Random springs in a harmonic strained honeycomb lattice: the zero-point energy

Atoms of mass 1 on the infinite strained honeycomb lattice (zigzag chains, joined by vertical bonds) have one displacement x each. A site has 2 zigzag bonds and 1 vertical bond. A bond costs ½K(x_i − x_j)², with K = 1 (zigzag) and 3 (vertical), and each site has a tether ½x². Independently, with probability 1/5, each bond has its stiffness multiplied by 1/9.
Bound the quantum ground-state energy per atom, e, with ħ = 1.

Bounds and ranges, including those in percent, are rounded outwards (lower ends down, upper ends up). Gaps and other percentages come from the printed bounds.

Let ξ = 1 or 1/9 be the factor on a bond's stiffness, so that ξ_k = ⟨ξᵏ⟩ = 37/45, 65/81, 2917/3645, 5249/6561. With D the force-constant matrix in mass-weighted coordinates, e = ½ tr √D per atom. This is 1.169816 to 1.169817 if every ξ = 1, and 0.619129 to 0.619130 if every ξ = 1/9. It is jointly concave in the ξ's and, as a trace norm, jointly convex in their square roots. By Jensen's inequality, the uniform crystal with ξ = 37/45 gives e ≤ 1.0839, and that with ξ = 169/225 = ⟨√ξ⟩² gives e ≥ 1.0473. Raising one ξ lowers D^(−1/2), and with it the slope of e in any other, so e is also concave in the probability. Two pure domains thus give e ≥ 4/5 × 1.169816 + 1/5 × 0.619129 ≥ 1.0596.

At most μ₀ = 1 mode per atom can have ω > 0. The moments μ_k = tr Dᵏ per atom are sums over closed walks on the springs. Staying on one has the weight K(1/m_i + 1/m_j), and stepping to another at the same atom ±K/m (a tether is a spring with one end fixed). Using one bond j times brings a factor ξ_j:
μ₁ = 1 + 5ξ₁ = 46/9
μ₂ = 1 + 10ξ₁ + 22ξ₂ + 14ξ₁² = 73591/2025
μ₃ = 1 + 15ξ₁ + 66ξ₂ + 42ξ₁² + 116ξ₃ + 156ξ₁ξ₂ + 18ξ₁³ ≈ 300.4578
μ₄ = 1 + 20ξ₁ + 132ξ₂ + 84ξ₁² + 464ξ₃ + 624ξ₁ξ₂ + 72ξ₁³ + 664ξ₄ + 992ξ₁ξ₃ + 342ξ₂² + 436ξ₁²ξ₂ ≈ 2643.955

Now 2e sums ω over the modes, and μ_k sums ω²ᵏ. By Hölder's inequality, e ≤ ½√(μ₀μ₁) ≤ 1.1304 and e ≥ ½√(μ₁³/μ₂) ≥ 0.9583. Polynomials that are nonnegative for ω ≥ 0 and have no odd power beyond ω, summed over the modes, do better:
(ω − 1.5)²(ω − 3)²(ω² + 9ω + 24.75) = ω⁶ − 27ω⁴ + 379.6875ω² − 820.125ω + 501.1875 ≥ 0, so 1640.25e ≤ 501.1875μ₀ + 379.6875μ₁ − 27μ₂ + μ₃, or e ≤ 1.0737.
ω(ω − 2)²(ω − 3)²(31ω³ + 310ω² + 1111ω + 1500) = 31ω⁸ − 842ω⁶ + 8623ω⁴ − 50004ω² + 54000ω ≥ 0, so 108000e ≥ 50004μ₁ − 8623μ₂ + 842μ₃ − 31μ₄, or e ≥ 1.0484.

Such polynomials with n double roots need the moments up to μ_2n, and the best roots are Gauss nodes. The moments are exact, from an expansion in the fluctuations of ξ with the listed number of terms.
n | μ_2n/μ_(2n−1) | terms | e ≥ | e ≤ | gap/upper bound | seconds from n − 1 to n
2 | 8.80 | 61 | 1.0534 | 1.0736 | 1.9% | 0.002
3 | 9.21 | 323 | 1.0652 | 1.0708 | 0.52% | 0.004
4 | 9.40 | 1607 | 1.06916 | 1.07019 | 0.096% | 0.007
5 | 9.54 | 7781 | 1.06980 | 1.07012 | 0.030% | 0.03
6 | 9.66 | 36848 | 1.070039 | 1.070100 | 0.0057% | 0.2
8 | 9.84 | 790013 | 1.070092 | 1.070097 | 0.00047% | 5
In all, 1.070092 ≤ e ≤ 1.070097.

The random mixture lies 0.982% to 0.984% above two pure domains. At other probabilities, with n = 8:
probability | μ₁ | μ₂ | e ≥ | e ≤ | excess over domains
0.1 | 50/9 | 41.56 | 1.120596 | 1.120601 | 0.524% to 0.526%
0.25 | 44/9 | 913/27 | 1.044351 | 1.044356 | 1.182% to 1.184%
0.5 | 34/9 | 1783/81 | 0.910716 | 0.910721 | 1.815% to 1.817%
0.75 | 8/3 | 313/27 | 0.768901 | 0.768905 | 1.598% to 1.600%
0.9 | 2 | 1351/225 | 0.679971 | 0.679974 | 0.856% to 0.857%